Dicke model of 20 qubits with a direct dipole coupling

N = 20 qubits with Pauli matrices X, Y, Z couple to an untruncated mode through q = a + a† and y = ΣXᵢ/√N. In units of a's quantum,
H = a†a + 0.125ΣZᵢ + qy + 0.5y².
Enclose the ground energy E over all spin sectors, and ⟨q²⟩.

Bounds, which may include a small safety margin, are rounded outwards (lower ones down, upper ones up), and product states' energies are rounded up. Gaps come from the printed numbers.

With |A|² = A†A, a†a = |a − a†|²/4 + q²/4 − 1/2, so the commuting coordinates x = (q, y) have the potential xᵀKx/4, with K = [1, 2; 2, 2]. The qubits' splitting is Δ = 0.25. If their total spin were an oscillator (Holstein–Primakoff), the squared frequencies would be the eigenvalues of diag(1, 0.25)(K + diag(0, 0.25)), so z² − 1.5625z − 0.4375 = 0 and z ≈ −0.242, 1.80. A negative root means that ⟨X⟩ = 0 is unstable at large N, so there is no estimate. A product state with ⟨X⟩ = 0.993, and each mode in its best Gaussian state, gives E ≤ −10.14880. Ritz's method on 1701 permutation-symmetric states about ⟨X⟩ = 0 gives E ≤ −10.15370, a gain of C ≈ 0.00490.

From below, subtract |A|²/4 for one operator A on each mode and each qubit, as if the ground state were a Gaussian in x.
For a: A = (a − a†) + 0.9987q + 1.9973y. Its commutator leaves (0.9987 − 1)/2 = −0.00065.
For a qubit: A = −icY + 1.4143(X − y/√20) + (0.0509q + 0.1031y)/√20. Its own X has the weight 1.4143 + (0.1031 − 1.4143)/20 = 1.34874, so c = 0.25/1.34874 ≈ 0.18536 makes the commutator supply 0.125Z. In the sum over the group, Σ(X − y/√N)² = N − y² and its cross terms cancel, so the group costs 20(c² + 1.4143²)/4 ≤ 10.17302.
Let W's rows be the linear forms in x that end each A. What is left of K is
K + diag(0, 1.4143²) − WᵀW = [0.0000075, 0.0000487; 0.0000487, 0.00040759].
That is positive semidefinite, with the nonzero pivots 7.5e-6, 9.1e-5, so E ≥ −0.00065 − 10.17302 = −10.17367.

With more digits, and with parts of W left out:
restriction | lower bound | gap/C | time
no x in the mode's A (adiabatic) | −10.650 | 101 | 9 ms
W diagonal | −10.670 | 105 | 8 ms
no q in the qubits' A | −10.174 | 4.1 | 9 ms
no y in the mode's A | −10.647 | 101 | 8 ms
no restriction | −10.17248 | 3.8 | 8 ms

Re-optimized squares give H + 0.01q² ≥ −9.40764 and H − 0.01q² ≥ −11.0027. Subtracting E ≤ −10.1537 and dividing shows 74.606 ≤ ⟨q²⟩ ≤ 84.9 in the ground state, where a's vacuum has 1.

With one thing changed, and C taken afresh in each row:
change | product state's ⟨X⟩ | its energy | oscillator estimate | E | gap/C
mode–qubit couplings × 0.25 | 0 | −2.0000 | −2.2623 | [−2.2652, −2.2623] | 0.011
× 0.5 | 0 | −2.0000 | −2.3064 | [−2.3087, −2.3064] | 0.0075
× 0.75 | 0.7 | −2.142 | −2.500 | [−2.496, −2.481] | 0.044
× 1.5 | 0.999 | −35.0408 | unstable | [−35.0495, −35.0443] | 1.5
× 2 | 1 | −69.9999 | unstable | [−70.0248, −70.0222] | 0.12
each N × 4 | 0.992 | −40.6169 | unstable | [−40.6405, −40.6224] | 3.3
each N × 20 | 0.992 | −203.1167 | unstable | [−203.1404, −203.1224] | 3.2